Two equal rooms joined by one door

The hard box 0 < x < 16, 0 < y < 6 has a thin hard wall at x = 8, open for 0 < y < 1. Bound the lowest levels of the continuum −∇².

Bounds, including those on the lowest level's shift, are rounded outwards (lower ones down, upper ones up). Gaps and the shift come from the printed numbers.

Without the wall, the first levels are 73π²/2304 = 0.3127 and 25π²/576 = 0.4283682. With the door shut, the first is 25π²/576 = 0.4283682. At energy E, the mode sin qy with q = mπ/6 has κ = √(q² − E), and with unit value at the wall and zero at both ends, its slope drops there by D = 2κ coth 8κ.

Weinstein's method lowers the levels by relaxing ψ = 0 on the wall to the single condition ∫gψ dy = 0. Take g = 4 on (1, 1.25) and 3 on (1.25, 6), so that G = ∫g sin qy dy = [4 cos(q) − cos(5q/4) − 3 cos(6q)]/q. At E = 0.425:

m | κ | D | G | G²/D ≤
1 | 0.3883868i | −22.507 | 10.8303 | −5.211
2 | 0.8195 | 1.639 | −1.202 | 0.882
3 | 1.429 | 2.858 | 2.1535 | 1.623
4 | 1.9903 | 3.981 | −1.974 | 0.979
5 | 2.53553 | 5.0711 | 0.20143 | 0.009
6 | 3.073 | 6.146 | −2.003 | 0.653
7 | 3.6067 | 7.213 | −0.091 | 0.002
8 | 4.1377 | 8.275 | −1.313 | 0.209
9 | 4.667 | 9.334 | 0.441 | 0.021
10 | 5.195 | 10.39 | −0.375 | 0.014

The later terms add at most 0.332, for a total of at most −0.487. A negative total means that the constraint removes the one level below E, so λ₁ ≥ 0.425. From above, let ψ solve −∇²ψ = Eψ in each room. Across the door it is piecewise linear, with 0 at the ends and 1 at 0.5. Its transform is F = [4 sin(q/2) − 2 sin(q)]/q². At E = 0.4282:

m | κ | D | F | F²D ≤
1 | 0.392484805i | −457.92 | 0.12867 | −7.581
2 | 0.8176 | 1.635 | 0.244 | 0.098
3 | 1.428 | 2.856 | 0.3357 | 0.322
4 | 1.9895 | 3.979 | 0.395 | 0.621
5 | 2.535 | 5.070 | 0.418 | 0.886
6 | 3.0727 | 6.145 | 0.4053 | 1.010
7 | 3.6063 | 7.213 | 0.362 | 0.946
8 | 4.1374 | 8.275 | 0.296 | 0.726
9 | 4.6667 | 9.333 | 0.2174 | 0.442
10 | 5.195 | 10.39 | 0.136 | 0.193

The later terms add at most 0.564, for a total of at most −1.773. This has the sign of ∫|∇ψ|² − Eψ², so λ₁ ≤ 0.4282. With several functions of each kind the sums become matrices, whose negative eigenvalues count the levels. The first row below starts afresh, with a constant g on each piece of wall and a single hat function in each door, and later rows subdivide these, most finely near the wall's tips. Levels that the first row already fixes to within 0.05% are left out.

functions g, ψ | λ₁ | λ₃ | λ₅ | λ₁'s gap/shift | time
1, 1 | 0.4252 to 0.4282 | 0.875 to 0.891 | 1.13 to 1.25 | 880% | 0.1 s
4, 2 | 0.4268 to 0.4281 | 0.8846 to 0.8898 | 1.245 to 1.250 | 381% | 0.1 s
8, 5 | 0.42790 to 0.42804 | 0.8890 to 0.8897 | 1.248 to 1.250 | 41% | 0.1 s
16, 12 | 0.428009 to 0.428027 | 0.8895 to 0.8896 | 1.249 to 1.250 | 5.3% | 0.2 s

The shift of λ₁ from the shut room is 0.000341 to 0.000360, and the table divides by the first. This shift is also the splitting from the lowest odd state, since that ignores the door.